Two-electron density-matrix bounds for AsF⁻, (7e, 5o)

The bond length is set to 1.85 Å. H is the Coulomb Hamiltonian of 7 electrons in the 5 natural orbitals of a ²B₁ CASSCF/cc-pVDZ solution, with 18 inner orbitals (9 a₁, 1 a₂, 3 b₁, 5 b₂) kept full. This finite model is defined by its integrals in double precision, and its lower bounds say nothing about the continuum.

Orbitals (C2v labels; main atomic weights):
1 (a₁): As 4sσ
2 (b₁): F 2pπ
3 (a₁): σ; F 2p 77%, As 4p 19%
4 (b₁): As 4pπ
5 (a₁): σ*; As 4p 59%, F 2p 13%, non-valence 20%

The determinant Φ with occupations |22210⟩ and unpaired spins up lies at −2333.5843 hartree. E is H's lowest doublet eigenvalue, in millihartree (mEh) from there, and −E will be called the correlation energy. How closely does each positivity condition bound E, and what does it forbid?

Energy bounds are rounded outwards (lower ones down, upper ones up). The gaps and percentages that follow come from the printed numbers, and are rounded up where marked ≤ and down where marked ≥.

⟨H⟩ is linear in the one- and two-electron density matrices (the moments), so its minimum under conditions that every state obeys is a lower bound, here certified in interval arithmetic. The minimizing moments are called the optimum. With annihilators a, occupations n = a†a and their total N, ⟨B†B⟩ ≥ 0 for any linear combination B of monomials aa (D), a†a† (Q) or a†a (G). For aaa (T1) or a†aa (T2), the three-electron terms cancel in ⟨B†B + BB†⟩ ≥ 0. With S_z = S = 1/2, the sum rules are ⟨X(N↑ − 4)⟩ = ⟨X(N↓ − 3)⟩ = ⟨XS₊⟩ = 0 for X = 1 or a†a. They fix 6 ↑↑, 12 ↑↓ and 3 ↓↓ electron pairs, and 0, 2 and 1 hole pairs. The 249 distinct moments fill blocks of these sizes.
operators | A₁ | B₁
D, Q, ΔS_z = 0 | 13 | 12
D, Q, ΔS_z = ±1 | 4 | 6
G, ΔS_z = 0 | 26 | 24
G, ΔS_z = ±1 | 13 | 12
T1, ΔS_z = ±1/2 | 24 | 26
T1, ΔS_z = ±3/2 | 4 | 6
T2, ΔS_z = ±1/2 | 87 | 88
T2, ΔS_z = ±3/2 | 24 | 26

H couples Φ by V = 191 mEh to a function with occupations |22012⟩ that lies Δ = 1659 above it, so those two alone reach about Δ/2 − √(V² + Δ²/4) = −22. Full CI (20 ²B₁ functions) gives a state Ψ with the leading weights |22210⟩ 0.984, |22012⟩ 0.012, |21121⟩ 0.0028, |02212⟩ 0.00045 and occupations 1.999, 1.997, 1.972, 1.003, 0.029. Ψ proves E ≤ −26.9832 and is numerically exact, so a lower bound's gap to that is its own slack. Among cheaper upper bounds, CISD (16 functions) gives −26.54, with excitations counted by orbital occupations.

In the ladder, Pauli caps each spin orbital at one electron. An eigenvalue is the least value of a condition's mean square over B with coefficients of norm 1, and the last column has those below −10⁻⁵ of the next two conditions, at each optimum.
conditions | E ≥ | gap | gap over −E | seconds | eigenvalues
D | −4249 | 4222.0168 | 15647% | 0.05 | Q −2.5, G −8.9
D+Pauli | −3281 | 3254.0168 | 12059% | 0.06 | Q −1.0, G −4.6
DQ | −48.4 | 21.4168 | 79% | 0.08 | G −0.070, T1 −0.070
DG | −29.85 | 2.8668 | 11% | 0.1 | Q −0.011, T1 −0.0089
DQG | −27.1566 | 0.1734 | 0.64% | 0.1 | T1 −0.00040, T2 −0.00062
DQG+T1 | −27.0131 | 0.0299 | 0.11% | 0.2 | T2 −0.00006
DQG+T2 | −26.9833 | 0.0001 | ≤ 0.00038% | 0.7 | –
DQG+T1+T2 | −26.9833 | 0.0001 | ≤ 0.00038% | 0.7 | –

D alone lets orbital 1 [As 4sσ] hold 3.37 electrons, and Pauli closes 23% of the D gap.

The D+Pauli optimum violates Q, for example on orbitals 2 [F 2pπ] and 4 [As 4pπ]. For B = a†₂↑a†₄↑, B†B = (1−n₂↑)(1−n₄↑) = 1 − n₂↑ − n₄↑ + n₂↑n₄↑ has the rounded mean 0.000 in Ψ, but −0.997 in that optimum. In all, Q closes 99.3% of the D+Pauli gap. Imposing this inequality alone gains next to nothing. All of Q on these 2 orbitals gives E ≥ −2899, or 12% of the gain from Q.

The DQ optimum violates G, for example on orbitals 2 [F 2pπ], 3 [σ], 4 [As 4pπ] and 5 [σ*]. Take B₁ = a†₅↑a₃↑, B₂ = a†₄↓a₂↓ and B₃ = a†₃↓a₅↓.
rounded mean of | Ψ | DQ
B₁†B₁ = n₃↑(1−n₅↑) = n₃↑ − n₃↑n₅↑ | 0.985 | 0.973
B₂†B₂ = n₂↓(1−n₄↓) = n₂↓ − n₂↓n₄↓ | 0.997 | 0.953
B₃†B₃ = (1−n₃↓)n₅↓ = n₅↓ − n₃↓n₅↓ | 0.014 | 0.025
B₁†B₂ = a†₃↑a₅↑a†₄↓a₂↓ = −a†₃↑a†₄↓a₅↑a₂↓ | 0.004 | 0.003
B₁†B₃ = a†₃↑a₅↑a†₃↓a₅↓ = a†₃↑a†₃↓a₅↓a₅↑ | −0.109 | −0.155
B₂†B₃ = a†₂↓a₄↓a†₃↓a₅↓ = a†₂↓a†₃↓a₅↓a₄↓ | −0.034 | −0.153
For B = B₁ + B₂ + 5B₃, the last column gives ⟨B†B⟩ = 0.973 + 0.953 + 25×0.025 + 2×0.003 − 10×0.155 − 10×0.153 = −0.523, against 0.910 in Ψ. In all, G closes 99.2% of the DQ gap. Imposing this 3×3 block alone gives E ≥ −39.05, or 44% of the gain from G. All of G on these 4 orbitals gives E ≥ −27.805, or 97% of that gain.

The DG optimum violates Q, for example on orbitals 3 [σ] and 5 [σ*]. Take B₁ = a†₅↑a†₅↓ and B₂ = a†₃↑a†₃↓.
rounded mean of | Ψ | DG
B₁†B₁ = (1−n₅↑)(1−n₅↓) = 1 − n₅↑ − n₅↓ + n₅↑n₅↓ | 0.9841 | 0.9805
B₂†B₂ = (1−n₃↑)(1−n₃↓) = 1 − n₃↑ − n₃↓ + n₃↑n₃↓ | 0.0123 | 0.0098
B₁†B₂ = a₅↓a₅↑a†₃↑a†₃↓ = a†₃↑a†₃↓a₅↓a₅↑ | −0.1092 | −0.1123
In the last column the cross term's size exceeds the Cauchy–Schwarz limit √(0.9805×0.0098) = 0.0980. For B = B₁ + 7B₂, ⟨B†B⟩ = 0.9805 + 49×0.0098 − 14×0.1123 = −0.1115, against 0.0580 in Ψ. In all, Q closes 94% of the DG gap. Imposing this 2×2 block alone gives E ≥ −29.29, or 21% of the gain from Q. All of Q on these 2 orbitals gives E ≥ −29.12, or 27% of that gain.

The DQG optimum violates T1, for example on orbitals 1 [As 4sσ], 2 [F 2pπ], 3 [σ] and 5 [σ*]. Take B₁ = a₂↓a₁↓a₁↑, B₂ = a₃↓a₃↑a₂↓ and B₃ = a₅↓a₅↑a₂↓ (braces are anticommutators).
rounded mean of | Ψ | DQG
{B₁†, B₁} = n₁↑n₁↓n₂↓ + (1−n₁↑)(1−n₁↓)(1−n₂↓) = 1 − n₁↑ − n₁↓ − n₂↓ + n₁↑n₁↓ + n₁↑n₂↓ + n₁↓n₂↓ | 0.99637 | 0.99636
{B₂†, B₂} = n₂↓n₃↑n₃↓ + (1−n₂↓)(1−n₃↑)(1−n₃↓) | 0.98476 | 0.98437
{B₃†, B₃} = n₂↓n₅↑n₅↓ + (1−n₂↓)(1−n₅↑)(1−n₅↓) | 0.01258 | 0.01251
{B₁†, B₂} = [n₂↓ + (1−n₂↓)]a†₁↑a†₁↓a₃↓a₃↑ = a†₁↑a†₁↓a₃↓a₃↑ | 0.00230 | 0.00255
{B₁†, B₃} = [n₂↓ + (1−n₂↓)]a†₁↑a†₁↓a₅↓a₅↑ = a†₁↑a†₁↓a₅↓a₅↑ | −0.02109 | −0.02343
{B₂†, B₃} = [n₂↓ + (1−n₂↓)]a†₃↑a†₃↓a₅↓a₅↑ = a†₃↑a†₃↓a₅↓a₅↑ | −0.10921 | −0.10940
For B = B₁ + 4B₂ + 35B₃, the last column gives ⟨B†B + BB†⟩ = 0.99636 + 16×0.98437 + 1225×0.01251 + 8×0.00255 − 70×0.02343 − 280×0.10940 = −0.18067, against 0.12633 in Ψ. In all, T1 closes 83% of the DQG gap. Imposing this 3×3 block alone gives E ≥ −27.1424, or 9.9% of the gain from T1. All of T1 on these 4 orbitals gives E ≥ −27.0899, or 46% of that gain.

The DQG optimum violates T2, for example on orbitals 1 [As 4sσ], 2 [F 2pπ], 3 [σ], 4 [As 4pπ] and 5 [σ*]. Take B₁ = a†₁↑a₅↓a₄↓, B₂ = a†₃↑a₂↓a₁↓ and B₃ = a†₅↑a₄↓a₁↓, with {B₁†, B₂} = 0.
rounded mean of | Ψ | DQG
{B₁†, B₁} = (1−n₁↑)n₄↓n₅↓ + n₁↑(1−n₄↓)(1−n₅↓) = n₁↑ − n₁↑n₄↓ − n₁↑n₅↓ + n₄↓n₅↓ | 0.98412 | 0.98435
{B₂†, B₂} = n₁↓n₂↓(1−n₃↑) + (1−n₁↓)(1−n₂↓)n₃↑ | 0.01224 | 0.01254
{B₃†, B₃} = n₁↓n₄↓(1−n₅↑) + (1−n₁↓)(1−n₄↓)n₅↑ | 0.00162 | 0.00152
{B₁†, B₃} = [n₄↓ + (1−n₄↓)]a†₅↑a†₅↓a₁↓a₁↑ = a†₅↑a†₅↓a₁↓a₁↑ | −0.02109 | −0.02343
{B₂†, B₃} = [n₁↓ + (1−n₁↓)]a†₂↓a†₅↑a₄↓a₃↑ = a†₂↓a†₅↑a₄↓a₃↑ | −0.00376 | −0.00393
For B = B₁ + 9B₂ + 30B₃, the last column gives ⟨B†B + BB†⟩ = 0.98435 + 81×0.01254 + 900×0.00152 − 60×0.02343 − 540×0.00393 = −0.15991, against 0.13776 in Ψ. In all, T2 closes 99.9% of the DQG gap. Imposing this 3×3 block alone gives E ≥ −27.1346, or 13% of the gain from T2.

The DQG+T1 optimum violates T2, for example on orbitals 2 [F 2pπ], 3 [σ] and 4 [As 4pπ]. Take B₁ = a†₂↑a₄↓a₃↓ and B₂ = a†₃↑a₄↓a₂↓.
rounded mean of | Ψ | DQG+T1
{B₁†, B₁} = (1−n₂↑)n₃↓n₄↓ + n₂↑(1−n₃↓)(1−n₄↓) = n₂↑ − n₂↑n₃↓ − n₂↑n₄↓ + n₃↓n₄↓ | 0.012170 | 0.012165
{B₂†, B₂} = n₂↓(1−n₃↑)n₄↓ + (1−n₂↓)n₃↑(1−n₄↓) | 0.000123 | 0.000106
{B₁†, B₂} = −[n₄↓ + (1−n₄↓)]a†₃↑a†₃↓a₂↓a₂↑ = −a†₃↑a†₃↓a₂↓a₂↑ | −0.001215 | −0.001221
In the last column the cross term's size exceeds the Cauchy–Schwarz limit √(0.012165×0.000106) = 0.001136. For B = B₁ + 9B₂, ⟨B†B + BB†⟩ = 0.012165 + 81×0.000106 − 18×0.001221 = −0.001227, against 0.000263 in Ψ. In all, T2 closes 99.7% of the DQG+T1 gap. Imposing this 2×2 block alone gives E ≥ −27.0110, or 7.0% of the gain from T2. All of T2 on these 3 orbitals gives E ≥ −27.0107, or 8.1% of that gain.

The optima's moments, here and above, are uncertified. In this selection, n with no arrow counts both spins.
rounded mean of | Ψ | DQG+T1+T2 | DQG+T1 | DQG | DQ
n₁ | 1.999 | 1.999 | 1.999 | 1.999 | 1.997
n₂ | 1.997 | 1.997 | 1.997 | 1.996 | 1.954
n₃ | 1.972 | 1.972 | 1.972 | 1.972 | 1.950
n₄ | 1.003 | 1.003 | 1.003 | 1.004 | 1.047
n₅ | 0.029 | 0.029 | 0.029 | 0.029 | 0.053
a†₅↑a†₅↓a₃↓a₃↑ | −0.109 | −0.109 | −0.109 | −0.109 | −0.155
a†₅↑a†₅↓a₁↓a₁↑ | −0.021 | −0.021 | −0.022 | −0.023 | −0.030
a†₅↑a†₅↓a₂↓a₂↑ | −0.011 | −0.011 | −0.011 | −0.010 | −0.012

So −26.9833 ≤ E ≤ −26.9832. CISD provably holds at least 26.54/27.1566 ≥ 97.7% of the correlation energy by DQG, and 26.54/26.9833 ≥ 98.3% by DQG+T1+T2.